Which excitation classes a density-matrix bound needs: aminoborane (H₂BNH₂) with its H1–B–N–H3 dihedral at 100°, (8e, 8o)

The model geometry is planar C2v, with these bond lengths in Å: B–N 1.39; B–H1, B–H2 1.21; N–H3, N–H4 1.01. Angles: H1–B–N 119°, H3–N–B 123°. From there the two halves turn rigidly about B–N, until the dihedral H1–B–N–H3 is 100°. H is the Coulomb Hamiltonian of 8 electrons in the 8 natural orbitals of a ¹A CASSCF/cc-pVDZ solution, with 4 inner orbitals (3 a, 1 b) kept full. This finite model is defined by its integrals in double precision, and its lower bounds say nothing about the continuum.

Orbitals (C2 labels; main atomic weights; outer means beyond the valence shells):
1 (a): σ(B–N); B 2s 36%, N 2p 32%, H1/H2 1s 18%
2 (b): π(B–N); N 2p 67%, B 2p 25%
3 (a): σ(B–N, B–H); B 2p 36%, H1/H2 1s 33%, N 2p 16%
4 (b): mixed; H1/H2 1s 48%, B 2p 25%
5 (a): σ*(B–H); B 2s 46%, H1/H2 1s 45%
6 (b): σ*(B–H); B 2p 41%, H1/H2 1s 31%, non-valence 21%
7 (a): σ*(B–N); B 2p 48%, N 2p 17%, non-valence 10%
8 (b): outer

The determinant Φ with occupations |22220000⟩ lies at −81.4424 hartree. E is H's lowest singlet eigenvalue, in millihartree (mEh) from there, and −E will be called the correlation energy. If operators are sorted by whether each index is filled or empty in Φ, which classes tighten the lower bound?

Energy bounds are rounded outwards (lower ones down, upper ones up). The gaps and percentages that follow come from the printed numbers.

⟨H⟩ is linear in the one- and two-electron density matrices (the moments), so its minimum under conditions that every state obeys is a lower bound, here certified in interval arithmetic. The minimizing moments are called the optimum. With annihilators a, occupations n = a†a and their total N, ⟨B†B⟩ ≥ 0 for any linear combination B of monomials aa (D), a†a† (Q) or a†a (G). For aaa (T1) or a†aa (T2), the three-electron terms cancel in ⟨B†B + BB†⟩ ≥ 0. The moments are spin-invariant, and obey the sum rules ⟨X(N − 8)⟩ = ⟨XS_z⟩ = 0 for X = 1 or a†a.

Full CI (900 ¹A functions) gives a state Ψ with the leading weights |22220000⟩ 0.967, |22111100⟩ 0.0032, |21210101⟩ 0.0025, |22202000⟩ 0.0023, |22200200⟩ 0.0017, |22022000⟩ 0.0016 and occupations 1.988, 1.985, 1.982, 1.979, 0.021, 0.019, 0.014, 0.011. Ψ proves E ≤ −65.2395 and is numerically exact, so a lower bound's gap to that is its own slack. DQG gives E ≥ −71.62 in 0.5 s, a gap of 6.3805 mEh, or 9.8% of the correlation energy.

Write o for an annihilator on the filled orbitals 1, 2, 3 and 4, and v for one on the empty 5, 6, 7 and 8. The column Φ has ⟨B†B⟩, or ⟨B†B + BB†⟩, in Φ for a monomial B on distinct spin orbitals. Moments are uncertified. Barring one class of monomials from the B of DQG gives:
class | monomials | Φ | E ≥ without it | factor on the gap
oo (D) | C(8,2) = 28 | 1 | −73.24 | ×1.25
ov (D) | 8×8 = 64 | 0 | −72.10 | ×1.08
vv (D) | C(8,2) = 28 | 0 | −73.29 | ×1.26
o†o† (Q) | C(8,2) = 28 | 0 | −73.73 | ×1.33
o†v† (Q) | 8×8 = 64 | 0 | −72.18 | ×1.09
v†v† (Q) | C(8,2) = 28 | 1 | −73.72 | ×1.33
o†o (G) | 8×8 = 64 | 0 | −104.1 | ×6.09
o†v (G) | 8×8 = 64 | 0 | −208.4 | ×22.4
v†o (G) | 8×8 = 64 | 1 | −208.0 | ×22.4
v†v (G) | 8×8 = 64 | 0 | −109.5 | ×6.94

Without vv, the optimum violates D, for example on orbitals 4 [mixed] and 5, 6 [σ*(B–H)]. Take B₁ = a₄↓a₄↑, B₂ = a₅↓a₅↑ and B₃ = a₆↓a₆↑.
rounded mean of | Ψ | optimum
B₁†B₁ = n₄↑n₄↓ | 0.9836 | 0.9846
B₂†B₂ = n₅↑n₅↓ | 0.0058 | 0.0064
B₃†B₃ = n₆↑n₆↓ | 0.0037 | 0.0021
B₁†B₂ = a†₄↑a†₄↓a₅↓a₅↑ | −0.0479 | −0.0666
B₁†B₃ = a†₄↑a†₄↓a₆↓a₆↑ | −0.0415 | −0.0512
B₂†B₃ = a†₅↑a†₅↓a₆↓a₆↑ | 0.0028 | −0.0010
For B = B₁ + 5B₂ + 7B₃, the last column gives ⟨B†B⟩ = 0.9846 + 25×0.0064 + 49×0.0021 − 10×0.0666 − 14×0.0512 − 70×0.0010 = −0.2053, against 0.4459 in Ψ.

Without o†o†, the optimum violates Q, for example on orbitals 2 [π(B–N)], 3 [σ(B–N, B–H)] and 8 [outer]. Take B₁ = a†₈↑a†₈↓, B₂ = a†₂↑a†₂↓ and B₃ = a†₃↑a†₃↓.
rounded mean of | Ψ | optimum
B₁†B₁ = (1−n₈↑)(1−n₈↓) = 1 − n₈↑ − n₈↓ + n₈↑n₈↓ | 0.9899 | 0.9914
B₂†B₂ = (1−n₂↑)(1−n₂↓) = 1 − n₂↑ − n₂↓ + n₂↑n₂↓ | 0.0029 | 0.0035
B₃†B₃ = (1−n₃↑)(1−n₃↓) = 1 − n₃↑ − n₃↓ + n₃↑n₃↓ | 0.0033 | 0.0023
B₁†B₂ = a₈↓a₈↑a†₂↑a†₂↓ = a†₂↑a†₂↓a₈↓a₈↑ | −0.0249 | −0.0552
B₁†B₃ = a₈↓a₈↑a†₃↑a†₃↓ = a†₃↑a†₃↓a₈↓a₈↑ | −0.0092 | −0.0250
B₂†B₃ = a₂↓a₂↑a†₃↑a†₃↓ = a†₃↑a†₃↓a₂↓a₂↑ | 0.0011 | −0.0022
For B = B₁ + 9B₂ + 8B₃, the last column gives ⟨B†B⟩ = 0.9914 + 81×0.0035 + 64×0.0023 − 18×0.0552 − 16×0.0250 − 144×0.0022 = −0.2883, against 0.9990 in Ψ.

Without o†v, the optimum violates G, for example on orbitals 2 [π(B–N)], 4 [mixed], 6 [σ*(B–H)] and 8 [outer]. Take B₁ = a†₈↑a₂↑, B₂ = a†₄↑a₆↑ and B₃ = a†₄↓a₆↓.
rounded mean of | Ψ | optimum
B₁†B₁ = n₂↑(1−n₈↑) = n₂↑ − n₂↑n₈↑ | 0.989 | 0.972
B₂†B₂ = (1−n₄↑)n₆↑ = n₆↑ − n₄↑n₆↑ | 0.004 | 0.025
B₃†B₃ = (1−n₄↓)n₆↓ = n₆↓ − n₄↓n₆↓ | 0.004 | 0.025
B₁†B₂ = a†₂↑a₈↑a†₄↑a₆↑ = −a†₂↑a†₄↑a₈↑a₆↑ | 0.003 | 0.145
B₁†B₃ = a†₂↑a₈↑a†₄↓a₆↓ = −a†₂↑a†₄↓a₈↑a₆↓ | 0.027 | 0.144
B₂†B₃ = a†₆↑a₄↑a†₄↓a₆↓ = −a†₄↓a†₆↑a₆↓a₄↑ | 0.001 | −0.001
For B = B₁ − 3B₂ − 3B₃, the last column gives ⟨B†B⟩ = 0.972 + 9×0.025 + 9×0.025 − 6×0.145 − 6×0.144 − 18×0.001 = −0.330, against 0.899 in Ψ.

Now add one three-index class to DQG. An eigenvalue is the least value of a condition's mean square over B with coefficients of norm 1, here at the DQG optimum (– if above −10⁻⁵).
class | monomials | Φ | eigenvalue | E ≥ | gap closed
ooo (T1) | C(8,3) = 56 | 1 | – | −71.62 | 0%
oov (T1) | C(8,2)×8 = 224 | 0 | −0.0031 | −69.52 | 33%
ovv (T1) | 8×C(8,2) = 224 | 0 | −0.0035 | −69.46 | 34%
vvv (T1) | C(8,3) = 56 | 1 | – | −71.62 | 0%
o†oo (T2) | 8×C(8,2) = 224 | 0 | −0.0012 | −71.54 | 1.3%
o†ov (T2) | 8×8×8 = 512 | 0 | −0.0033 | −69.47 | 34%
o†vv (T2) | 8×C(8,2) = 224 | 1 | – | −71.62 | 0%
v†oo (T2) | 8×C(8,2) = 224 | 1 | – | −71.62 | 0%
v†ov (T2) | 8×8×8 = 512 | 0 | −0.0028 | −69.48 | 34%
v†vv (T2) | 8×C(8,2) = 224 | 0 | −0.00080 | −71.59 | 0.5%

Within ovv, the DQG optimum violates T1, for example on orbitals 1 [σ(B–N)], 3 [σ(B–N, B–H)], 5 [σ*(B–H)], 7 [σ*(B–N)] and 8 [outer]. Take B₁ = a₈↓a₅↑a₃↑ and B₂ = a₈↓a₇↑a₁↑ (braces are anticommutators).
rounded mean of | Ψ | DQG
{B₁†, B₁} = n₃↑n₅↑n₈↓ + (1−n₃↑)(1−n₅↑)(1−n₈↓) = 1 − n₃↑ − n₅↑ − n₈↓ + n₃↑n₅↑ + n₃↑n₈↓ + n₅↑n₈↓ | 0.0054 | 0.0044
{B₂†, B₂} = n₁↑n₇↑n₈↓ + (1−n₁↑)(1−n₇↑)(1−n₈↓) | 0.0029 | 0.0002
{B₁†, B₂} = [n₈↓ + (1−n₈↓)]a†₃↑a†₅↑a₇↑a₁↑ = a†₃↑a†₅↑a₇↑a₁↑ | −0.0021 | −0.0021
In the last column the cross term's size exceeds the Cauchy–Schwarz limit √(0.0044×0.0002) = 0.0009. For B = B₁ + 2B₂, ⟨B†B + BB†⟩ = 0.0044 + 4×0.0002 − 4×0.0021 = −0.0032, against 0.0086 in Ψ. Alone, this 2×2 block gives E ≥ −71.60, closing 0.3% of the gap.

Two classes in the same B also bring their cross terms. The best six of the 21 pairs within T1 or T2:
pair | their separate shares | E ≥ | gap closed
ooo with ovv | 0% and 34% | −67.61 | 63%
o†vv with v†ov | 0% and 34% | −67.66 | 62%
o†ov with v†oo | 34% and 0% | −67.70 | 61%
oov with vvv | 33% and 0% | −67.94 | 58%
o†oo with v†ov | 1.3% and 34% | −68.30 | 52%
o†ov with v†vv | 34% and 0.5% | −68.36 | 51%

Across ooo and ovv, the DQG optimum violates T1, for example on orbitals 3 [σ(B–N, B–H)], 4 [mixed] and 5, 6 [σ*(B–H)]. Take B₁ = a₄↑a₃↓a₃↑, B₂ = a₅↓a₅↑a₄↑ and B₃ = a₆↓a₆↑a₄↑.
rounded mean of | Ψ | DQG
{B₁†, B₁} = n₃↑n₃↓n₄↑ + (1−n₃↑)(1−n₃↓)(1−n₄↑) = 1 − n₃↑ − n₃↓ − n₄↑ + n₃↑n₃↓ + n₃↑n₄↑ + n₃↓n₄↑ | 0.97740 | 0.98125
{B₂†, B₂} = n₄↑n₅↑n₅↓ + (1−n₄↑)(1−n₅↑)(1−n₅↓) | 0.00780 | 0.00371
{B₃†, B₃} = n₄↑n₆↑n₆↓ + (1−n₄↑)(1−n₆↑)(1−n₆↓) | 0.00690 | 0.00354
{B₁†, B₂} = [n₄↑ + (1−n₄↑)]a†₃↑a†₃↓a₅↓a₅↑ = a†₃↑a†₃↓a₅↓a₅↑ | −0.04025 | −0.04095
{B₁†, B₃} = [n₄↑ + (1−n₄↑)]a†₃↑a†₃↓a₆↓a₆↑ = a†₃↑a†₃↓a₆↓a₆↑ | −0.01152 | −0.00200
{B₂†, B₃} = [n₄↑ + (1−n₄↑)]a†₅↑a†₅↓a₆↓a₆↑ = a†₅↑a†₅↓a₆↓a₆↑ | 0.00276 | 0.00330
For B = B₁ + 18B₂ − 14B₃, the last column gives ⟨B†B + BB†⟩ = 0.98125 + 324×0.00371 + 196×0.00354 − 36×0.04095 + 28×0.00200 − 504×0.00330 = −0.20427, against 2.33952 in Ψ. Alone, this 3×3 block gains next to nothing.

Across o†vv and v†ov, the DQG optimum violates T2, for example on orbitals 2 [π(B–N)], 4 [mixed], 5, 6 [σ*(B–H)] and 8 [outer]. Take B₁ = a†₄↓a₈↑a₅↑, B₂ = a†₅↓a₈↑a₄↑ and B₃ = a†₅↓a₆↑a₂↑, with {B₁†, B₃} = 0.
rounded mean of | Ψ | DQG
{B₁†, B₁} = (1−n₄↓)n₅↑n₈↑ + n₄↓(1−n₅↑)(1−n₈↑) = n₄↓ − n₄↓n₅↑ − n₄↓n₈↑ + n₅↑n₈↑ | 0.97959 | 0.98283
{B₂†, B₂} = n₄↑(1−n₅↓)n₈↑ + (1−n₄↑)n₅↓(1−n₈↑) | 0.00620 | 0.00848
{B₃†, B₃} = n₂↑(1−n₅↓)n₆↑ + (1−n₂↑)n₅↓(1−n₆↑) | 0.00420 | 0.00159
{B₁†, B₂} = −[n₈↑ + (1−n₈↑)]a†₅↑a†₅↓a₄↓a₄↑ = −a†₅↑a†₅↓a₄↓a₄↑ | 0.04788 | 0.06179
{B₂†, B₃} = [(1−n₅↓) + n₅↓]a†₄↑a†₈↑a₆↑a₂↑ = a†₄↑a†₈↑a₆↑a₂↑ | 0.00282 | 0.00329
For B = B₁ − 12B₂ + 18B₃, the last column gives ⟨B†B + BB†⟩ = 0.98283 + 144×0.00848 + 324×0.00159 − 24×0.06179 − 432×0.00329 = −0.18513, against 0.86583 in Ψ. Alone, this 3×3 block gains next to nothing.

From the best pair, classes are added according to the eigenvalue that they expose at the last optimum.
added | eigenvalue | spin-adapted operators | E ≥ | gap over −E | DQG gap closed | seconds
ooo, ovv | −0.0047 | 112 | −67.61 | 3.6% | 63% | 0.6
oov | −0.0016 | 200 | −66.889 | 2.5% | 74% | 1.5
vvv | −0.00025 | 224 | −66.676 | 2.2% | 77% | 0.9
o†vv, v†ov | −0.00044 | 504 | −66.468 | 1.9% | 81% | 1.5
o†oo | −0.00046 | 592 | −65.986 | 1.1% | 88% | 1.9
o†ov | −0.00018 | 784 | −65.774 | 0.82% | 92% | 3.9
v†vv | −0.00010 | 872 | −65.483 | 0.37% | 96% | 5.6
v†oo | −0.00003 | 960 | −65.3434 | 0.16% | 98% | 7.0

With 12% of the operators, ooo and ovv bring 64% of what all of T1 and T2 bring.